Two-electron density-matrix bounds for doublet CaB, (5e, 8o)

The bond length is set to 2.69 Å. H is the Coulomb Hamiltonian of 5 electrons in the 8 natural orbitals of a ²B₂ CASSCF/def2-SVP solution, with 10 inner orbitals (6 a₁, 2 b₁, 2 b₂) kept full. This finite model is defined by its integrals in double precision, and its lower bounds say nothing about the continuum.

Orbitals (C2v labels; main atomic weights; outer means beyond the valence shells):
1 (a₁): σ; B 2s 78%, Ca 4s 14%
2 (a₁): σ; Ca 4s 50%, B 2p 28%
3 (b₂): B 2pπ
4 (a₁): mixed σ; B 2p 56%, Ca 4s 25%
5 (b₁): B 2pπ
6 (b₂): partly outer π
7 (a₁): σ*; Ca 4p 54%, B 2p 10%, non-valence 25%
8 (b₁): outer π

The determinant Φ with occupations |22100000⟩ and unpaired spins up lies at −701.1323 hartree. E is H's lowest doublet eigenvalue, in millihartree (mEh) from there, and −E will be called the correlation energy. How closely does each positivity condition bound E, and what does it forbid?

Energy bounds are rounded outwards (lower ones down, upper ones up). The gaps and percentages that follow come from the printed numbers, and are rounded down where marked ≥.

⟨H⟩ is linear in the one- and two-electron density matrices (the moments), so its minimum under conditions that every state obeys is a lower bound, here certified in interval arithmetic. The minimizing moments are called the optimum. With annihilators a, occupations n = a†a and their total N, ⟨B†B⟩ ≥ 0 for any linear combination B of monomials aa (D), a†a† (Q) or a†a (G). For aaa (T1) or a†aa (T2), the three-electron terms cancel in ⟨B†B + BB†⟩ ≥ 0. With S_z = S = 1/2, the sum rules are ⟨X(N↑ − 3)⟩ = ⟨X(N↓ − 2)⟩ = ⟨XS₊⟩ = 0 for X = 1 or a†a. They fix 3 ↑↑, 6 ↑↓ and 1 ↓↓ electron pairs, and 10, 30 and 15 hole pairs. The 876 distinct moments fill blocks of these sizes.
operators | A₁ | A₂ | B₁ | B₂
D, Q, ΔS_z = 0 | 24 | 8 | 16 | 16
D, Q, ΔS_z = ±1 | 8 | 4 | 8 | 8
G, ΔS_z = 0 | 48 | 16 | 32 | 32
G, ΔS_z = ±1 | 24 | 8 | 16 | 16
T1, ΔS_z = ±1/2 | 64 | 48 | 56 | 56
T1, ΔS_z = ±3/2 | 12 | 16 | 14 | 14
T2, ΔS_z = ±1/2 | 224 | 144 | 184 | 184
T2, ΔS_z = ±3/2 | 64 | 48 | 56 | 56

H couples Φ by V = 99 mEh to a function with occupations |20120000⟩ that lies Δ = 148 above it, so those two alone reach about Δ/2 − √(V² + Δ²/4) = −50. Full CI (252 ²B₂ functions) gives a state Ψ with the leading weights |22100000⟩ 0.708, |20120000⟩ 0.154, |21110000⟩ 0.079, |02102000⟩ 0.013, |21010100⟩ 0.0062, |11102000⟩ 0.0042 and occupations 1.926, 1.566, 0.989, 0.422, 0.051, 0.024, 0.017, 0.006. Another doublet lies only about 29 mEh higher, so an optimum may resemble a mixture of states more than Ψ. Ψ proves E ≤ −96.951 and is numerically exact, so a lower bound's gap to that is its own slack. Among cheaper upper bounds, CISD (60 functions) gives −86.2, CISDT (154 functions) gives −92.1 and CISDTQ (233 functions) gives −96.820, with excitations counted by orbital occupations.

In the ladder, Pauli caps each spin orbital at one electron. An eigenvalue is the least value of a condition's mean square over B with coefficients of norm 1, and the last column has those below −10⁻⁵ of the next two conditions, at each optimum.
conditions | E ≥ | gap | gap over −E | seconds | eigenvalues
D | −730 | 633.049 | 653% | 0.4 | Q −1.5, G −3.8
D+Pauli | −600 | 503.049 | 519% | 0.5 | Q −0.82, G −1.7
DQ | −355 | 258.049 | 266% | 0.3 | G −0.79, T1 −0.39
DG | −117.8 | 20.849 | 22% | 0.5 | Q −0.054, T1 −0.065
DQG | −112.87 | 15.919 | 16% | 0.6 | T1 −0.019, T2 −0.035
DQG+T1 | −108.93 | 11.979 | 12% | 1.7 | T2 −0.015
DQG+T2 | −97.728 | 0.777 | 0.80% | 8.5 | T1 −0.00017
DQG+T1+T2 | −97.727 | 0.776 | 0.80% | 7.9 | –

D alone lets orbital 1 [σ] hold 2.27 electrons, and Pauli closes 21% of the D gap.

The D+Pauli optimum violates Q, for example on orbitals 1, 2 [σ]. Take B₁ = a†₂↑a†₂↓ and B₂ = a†₁↑a†₁↓.
rounded mean of | Ψ | D+Pauli
B₁†B₁ = (1−n₂↑)(1−n₂↓) = 1 − n₂↑ − n₂↓ + n₂↑n₂↓ | 0.164 | −0.068
B₂†B₂ = (1−n₁↑)(1−n₁↓) = 1 − n₁↑ − n₁↓ + n₁↑n₁↓ | 0.025 | −0.158
B₁†B₂ = a₂↓a₂↑a†₁↑a†₁↓ = a†₁↑a†₁↓a₂↓a₂↑ | 0.016 | −0.668
The last column's −0.158 for B₂ is already impossible, and the cross term makes it worse. For B = B₁ + B₂, ⟨B†B⟩ = −0.068 − 0.158 − 2×0.668 = −1.562, against 0.221 in Ψ. In all, Q closes 49% of the D+Pauli gap. Imposing this 2×2 block alone gives E ≥ −575, or 10% of the gain from Q. All of Q on these 2 orbitals gives E ≥ −569, or 13% of that gain.

The DQ optimum violates G, for example on orbitals 2 [σ], 4 [mixed σ] and 5 [B 2pπ]. Take B₁ = a†₄↑a₅↓ and B₂ = a†₂↑a₅↓.
rounded mean of | Ψ | DQ
B₁†B₁ = (1−n₄↑)n₅↓ = n₅↓ − n₄↑n₅↓ | 0.021 | 0.009
B₂†B₂ = (1−n₂↑)n₅↓ = n₅↓ − n₂↑n₅↓ | 0.009 | −0.024
B₁†B₂ = −n₅↓a†₂↑a₄↑ | −0.002 | 0.226
The last column's −0.024 for B₂ is already impossible, and the cross term makes it worse. For B = B₁ − B₂, ⟨B†B⟩ = 0.009 − 0.024 − 2×0.226 = −0.467, against 0.034 in Ψ. In all, G closes 94% of the DQ gap. Imposing this 2×2 block alone gives E ≥ −353, or 0.8% of the gain from G. All of G on these 3 orbitals gives E ≥ −350, or 2.1% of that gain.

The DG optimum violates Q, for example on orbitals 1, 2 [σ] and 4 [mixed σ]. Take B₁ = a†₄↑a†₄↓, B₂ = a†₂↑a†₂↓ and B₃ = a†₁↑a†₁↓.
rounded mean of | Ψ | DG
B₁†B₁ = (1−n₄↑)(1−n₄↓) = 1 − n₄↑ − n₄↓ + n₄↑n₄↓ | 0.741 | 0.710
B₂†B₂ = (1−n₂↑)(1−n₂↓) = 1 − n₂↑ − n₂↓ + n₂↑n₂↓ | 0.164 | 0.156
B₃†B₃ = (1−n₁↑)(1−n₁↓) = 1 − n₁↑ − n₁↓ + n₁↑n₁↓ | 0.025 | 0.043
B₁†B₂ = a₄↓a₄↑a†₂↑a†₂↓ = a†₂↑a†₂↓a₄↓a₄↑ | −0.340 | −0.325
B₁†B₃ = a₄↓a₄↑a†₁↑a†₁↓ = a†₁↑a†₁↓a₄↓a₄↑ | −0.028 | −0.105
B₂†B₃ = a₂↓a₂↑a†₁↑a†₁↓ = a†₁↑a†₁↓a₂↓a₂↑ | 0.016 | 0.005
For B = B₁ + 2B₂ + 2B₃, the last column gives ⟨B†B⟩ = 0.710 + 4×0.156 + 4×0.043 − 4×0.325 − 4×0.105 + 8×0.005 = −0.174, against 0.153 in Ψ. In all, Q closes 24% of the DG gap. Imposing this 3×3 block alone gives E ≥ −117.6, or 4.1% of the gain from Q. All of Q on these 3 orbitals gives E ≥ −117.4, or 8.1% of that gain.

The DQG optimum violates T1, for example on orbitals 2 [σ], 3 [B 2pπ], 4 [mixed σ] and 6 [partly outer π]. Take B₁ = a₆↑a₄↑a₃↑ and B₂ = a₆↑a₃↑a₂↑ (braces are anticommutators).
rounded mean of | Ψ | DQG
{B₁†, B₁} = n₃↑n₄↑n₆↑ + (1−n₃↑)(1−n₄↑)(1−n₆↑) = 1 − n₃↑ − n₄↑ − n₆↑ + n₃↑n₄↑ + n₃↑n₆↑ + n₄↑n₆↑ | 0.002 | 0.022
{B₂†, B₂} = n₂↑n₃↑n₆↑ + (1−n₂↑)(1−n₃↑)(1−n₆↑) | 0.002 | −0.001
{B₁†, B₂} = −[n₃↑n₆↑ − (1−n₃↑)(1−n₆↑)]a†₄↑a₂↑ = (1 − n₃↑ − n₆↑)a†₄↑a₂↑ | 0.000 | 0.013
The last column's −0.001 for B₂ is already impossible, and the cross term makes it worse. For B = B₁ − 2B₂, ⟨B†B + BB†⟩ = 0.022 − 4×0.001 − 4×0.013 = −0.034, against 0.010 in Ψ. In all, T1 closes 25% of the DQG gap. Imposing this 2×2 block alone gives E ≥ −112.84, or 0.8% of the gain from T1. All of T1 on these 4 orbitals gives E ≥ −112.74, or 3.3% of that gain.

The DQG optimum violates T2, for example on orbitals 2 [σ], 4 [mixed σ] and 5 [B 2pπ]. Take B₁ = n₅↑a₂↓, B₂ = n₅↓a₂↓ and B₃ = a†₅↑a₅↓a₄↑.
rounded mean of | Ψ | DQG
{B₁†, B₁} = n₂↓n₅↑ + (1−n₂↓)n₅↑ = n₅↑ | 0.025 | 0.063
{B₂†, B₂} = n₂↓n₅↓ + (1−n₂↓)n₅↓ | 0.026 | 0.043
{B₃†, B₃} = n₄↑(1−n₅↑)n₅↓ + (1−n₄↑)n₅↑(1−n₅↓) | 0.002 | 0.036
{B₁†, B₂} = n₂↓n₅↑n₅↓ + (1−n₂↓)n₅↑n₅↓ = n₅↑n₅↓ | 0.023 | 0.033
{B₁†, B₃} = a†₂↓a†₅↑a₅↑a†₅↑a₅↓a₄↑ = a†₂↓a†₅↑a₅↓a₄↑ | 0.000 | 0.029
{B₂†, B₃} = a†₅↑a₅↓a₄↑a†₂↓a†₅↓a₅↓ = −a†₂↓a†₅↑a₅↓a₄↑ | 0.000 | −0.029
For B = B₁ − B₂ − B₃, the last column gives ⟨B†B + BB†⟩ = 0.063 + 0.043 + 0.036 − 2×0.033 − 2×0.029 − 2×0.029 = −0.040, against 0.007 in Ψ. In all, T2 closes 95% of the DQG gap. Imposing this 3×3 block alone gives E ≥ −112.79, or 0.5% of the gain from T2. All of T2 on these 3 orbitals gives E ≥ −112.72, or 1.0% of that gain.

The DQG+T1 optimum violates T2, for example on orbitals 1, 2 [σ] and 6 [partly outer π]. Take B₁ = a†₂↑a₆↑a₁↓ and B₂ = a†₁↑a₆↑a₁↓.
rounded mean of | Ψ | DQG+T1
{B₁†, B₁} = n₁↓(1−n₂↑)n₆↑ + (1−n₁↓)n₂↑(1−n₆↑) = n₂↑ − n₁↓n₂↑ + n₁↓n₆↑ − n₂↑n₆↑ | 0.0275 | 0.0217
{B₂†, B₂} = (1−n₁↑)n₁↓n₆↑ + n₁↑(1−n₁↓)(1−n₆↑) | 0.0123 | −0.0001
{B₁†, B₂} = −[n₁↓n₆↑ − (1−n₁↓)(1−n₆↑)]a†₁↑a₂↑ = (1 − n₁↓ − n₆↑)a†₁↑a₂↑ | −0.0048 | −0.0066
The last column's −0.0001 for B₂ is already impossible, and the cross term makes it worse. For B = B₁ + 3B₂, ⟨B†B + BB†⟩ = 0.0217 − 9×0.0001 − 6×0.0066 = −0.0188, against 0.1094 in Ψ. In all, T2 closes 94% of the DQG+T1 gap. Imposing this 2×2 block alone gives E ≥ −108.91, or 0.2% of the gain from T2. All of T2 on these 3 orbitals gives E ≥ −108.80, or 1.2% of that gain.

The optima's moments, here and above, are uncertified. In this selection, n with no arrow counts both spins, and S is an orbital's spin.
rounded mean of | Ψ | DQG+T1+T2 | DQG+T1 | DQG | DQ
n₁ | 1.926 | 1.922 | 1.906 | 1.896 | 1.501
n₂ | 1.566 | 1.563 | 1.536 | 1.546 | 1.104
n₃ | 0.989 | 0.985 | 0.943 | 0.943 | 0.675
n₄ | 0.422 | 0.424 | 0.442 | 0.437 | 0.703
n₅ | 0.051 | 0.055 | 0.104 | 0.106 | 0.484
n₆ | 0.024 | 0.025 | 0.033 | 0.037 | 0.317
n₇ | 0.017 | 0.018 | 0.025 | 0.026 | 0.184
n₈ | 0.006 | 0.006 | 0.009 | 0.008 | 0.032
a†₄↑a†₄↓a₂↓a₂↑ | −0.340 | −0.337 | −0.325 | −0.326 | −0.117
a†₅↑a†₅↓a₁↓a₁↑ | −0.130 | −0.130 | −0.139 | −0.154 | −0.261
a†₇↑a†₇↓a₁↓a₁↑ | −0.050 | −0.051 | −0.070 | −0.067 | −0.101
S₂·S₃ | −0.044 | −0.045 | −0.047 | −0.047 | −0.067
S₃·S₄ | −0.040 | −0.040 | −0.044 | −0.047 | 0.006

So −97.727 ≤ E ≤ −96.951. CISD provably holds at least 86.2/112.87 ≥ 76.3% of the correlation energy by DQG, and 86.2/97.727 ≥ 88.2% by DQG+T1+T2.